A Lovász matrix for seven Pauli strings on two qubits

Each site has a spin ½ with Pauli matrices X, Y, Z, and a string is a product of these. Enclose the lowest eigenvalue E₀ of
  (a) H = −X₁ + 3Z₁ + 2X₂ − Z₂ − 2Y₁X₂ + 3X₁Z₂ − 2Y₁Y₂
  (b) H = X₁ + 4Z₁ + X₂ − 3Z₂ − 2Y₁X₂ + 3X₁Z₂ + 2Y₁Y₂

Bounds are rounded outwards (lower ones down, upper ones up). Percentages come from the rounded numbers as printed.

(a) These terms anticommute:
  X₁ with Z₁, Y₁X₂, Y₁Y₂
  Z₁ with Y₁X₂, X₁Z₂, Y₁Y₂
  X₂ with Z₂, X₁Z₂, Y₁Y₂
  Z₂ with Y₁X₂, Y₁Y₂
  Y₁X₂ with Y₁Y₂
On any set of mutually anticommuting strings P, Σ⟨P⟩² ≤ 1, because the operator Σ⟨P⟩P has the mean Σ⟨P⟩² and squares to that same number. These inequalities can be added with weights. The weighted sets
  4 × {Z₁, X₁Z₂}
  4 × {X₂, X₁Z₂}
  7 × {X₁, Z₁, Y₁X₂, Y₁Y₂}
  3 × {X₂, Z₂, Y₁Y₂}
add up to 7⟨X₁⟩² + 11⟨Z₁⟩² + 7⟨X₂⟩² + 3⟨Z₂⟩² + 7⟨Y₁X₂⟩² + 8⟨X₁Z₂⟩² + 10⟨Y₁Y₂⟩² ≤ 18. By Cauchy–Schwarz, with each squared coupling divided by its coefficient in that sum,
  ⟨H⟩² ≤ 18·(1/7 + 9/11 + 4/7 + 1/3 + 4/7 + 9/8 + 4/10) = 109833/1540,
so E₀ ≥ −8.4452.

The strings X₂, Z₂, Y₁X₂, Z₁, X₁Z₂ form an odd cycle in which only neighbours anticommute, so such sets need not be optimal. Write H = Σ hₖPₖ, in the order of H's terms. For a real symmetric N ⪰ 0, the operator Σ NₖₗPₖPₗ is a sum of squares, and the entries of anticommuting pairs drop out of it. With Nₖₗ = −4hₖhₗ for commuting pairs, take N =
  [9, −8, 8, −4, 9, 12, 7]
  [−8, 25, −24, 12, −13, −6, −3]
  [8, −24, 25, −8, 16, 12, 7]
  [−4, 12, −8, 16, 2, 12, 7]
  [9, −13, 16, 2, 18, 24, 14]
  [12, −6, 12, 12, 24, 41, 24]
  [7, −3, 7, 7, 14, 24, 15]
It is positive semidefinite, since
  xᵀNx = (1/9)(9x₁ − 8x₂ + 8x₃ − 4x₄ + 9x₅ + 12x₆ + 7x₇)² + (1/9)(−5x₂ + 8x₃ + 6x₄ + 9x₅ + 12x₆ + 7x₇)² + (1/81)(34x₂ − 28x₃ + 28x₄ + 27x₆ + 16x₇)² + (1/1377)(34x₂ − 28x₃ + x₄ + 16x₇)² + (1/1377)(27x₃ − 4x₄ + 21x₇)² + (1/324)(−x₄ + 12x₇)² + (19/36)x₄².
All cross terms cancel in 4H² + Σ NₖₗPₖPₗ = 4·32 + 149. So H² ≤ 277/4 and E₀ ≥ −√277/2 ≥ −8.3217.

For an upper bound, take the state (unnormalized, with Z = 1 on ↑):
  (2 − 2i)|↑↑⟩ + (−1 + 3i)|↑↓⟩ − 6|↓↑⟩ + (2 + 5i)|↓↓⟩ on sites 1 and 2, with ⟨X₁⟩ = 2/83, ⟨Z₁⟩ = −47/83, ⟨X₂⟩ = −40/83, ⟨Z₂⟩ = 5/83, ⟨X₁Z₂⟩ = −50/83, ⟨Y₁X₂⟩ = 64/83, ⟨Y₁Y₂⟩ = 24/83
This gives ⟨H⟩ = −2/83 + 3·(−47/83) + 2·(−40/83) − 5/83 − 2·(64/83) + 3·(−50/83) − 2·(24/83) = −554/83 ≤ −6.6746.

Hence −8.3217 ≤ E₀ ≤ −6.6746, a gap of 25% of the trial energy's depth below the spectrum's mean (at 0). Numerically (uncertified) E₀ ≈ −6.7242, so the lower bound has 97% of the slack.

(b) The weighted sets
  2 × {Z₁, X₁Z₂}
  1 × {X₁, Z₁, Y₁X₂, Y₁Y₂}
  1 × {X₂, Z₂, Y₁Y₂}
  1 × {Z₂, Y₁X₂, Y₁Y₂}
add up to ⟨X₁⟩² + 3⟨Z₁⟩² + ⟨X₂⟩² + 2⟨Z₂⟩² + 2⟨Y₁X₂⟩² + 2⟨X₁Z₂⟩² + 3⟨Y₁Y₂⟩² ≤ 5. By Cauchy–Schwarz,
  ⟨H⟩² ≤ 5·(1 + 16/3 + 1 + 9/2 + 4/2 + 9/2 + 4/3) = 295/3,
so E₀ ≥ −9.9164.

With Nₖₗ = −4hₖhₗ for commuting pairs, take N =
  [16, 10, −4, 12, −9, −12, 6]
  [10, 41, −16, 48, 0, 25, −11]
  [−4, −16, 13, −14, 8, −2, 0]
  [12, 48, −14, 61, 7, 36, −16]
  [−9, 0, 8, 7, 18, 24, −11]
  [−12, 25, −2, 36, 24, 52, −24]
  [6, −11, 0, −16, −11, −24, 12]
It is positive semidefinite, since
  xᵀNx = (1/12)(6x₁ − 11x₂ − 16x₄ − 11x₅ − 24x₆ + 12x₇)² + (1/4)(3x₂ − 2x₃ + 4x₄ + 2x₅ + 4x₆)² + (1/48)(−8x₁ − 29x₂ + 24x₃ − 24x₄ + 18x₅)² + (1/96)(−12x₁ − 17x₂ − 16x₄ + 4x₅)² + (1/21)(14x₁ + 13x₂ + 21x₄)² + (1/480)(20x₁ − 3x₂)² + (29/420)x₂².
All cross terms cancel in 4H² + Σ NₖₗPₖPₗ = 4·44 + 213. So H² ≤ 389/4 and E₀ ≥ −√389/2 ≥ −9.8616.

For an upper bound, take the state:
  3|↑↑⟩ + (1 + i)|↑↓⟩ − 7|↓↑⟩ + (2 + i)|↓↓⟩ on sites 1 and 2, with ⟨X₁⟩ = −36/65, ⟨Z₁⟩ = −43/65, ⟨X₂⟩ = −22/65, ⟨Z₂⟩ = 51/65, ⟨X₁Z₂⟩ = −48/65, ⟨Y₁X₂⟩ = 4/13, ⟨Y₁Y₂⟩ = −2/5
This gives ⟨H⟩ = −36/65 + 4·(−43/65) − 22/65 − 3·(51/65) − 2·(4/13) + 3·(−48/65) + 2·(−2/5) = −619/65 ≤ −9.5230.

Hence −9.8616 ≤ E₀ ≤ −9.5230, a gap of 3.6% of the trial energy's depth below the spectrum's mean (at 0). Numerically E₀ ≈ −9.5474, so the lower bound has 93% of the slack.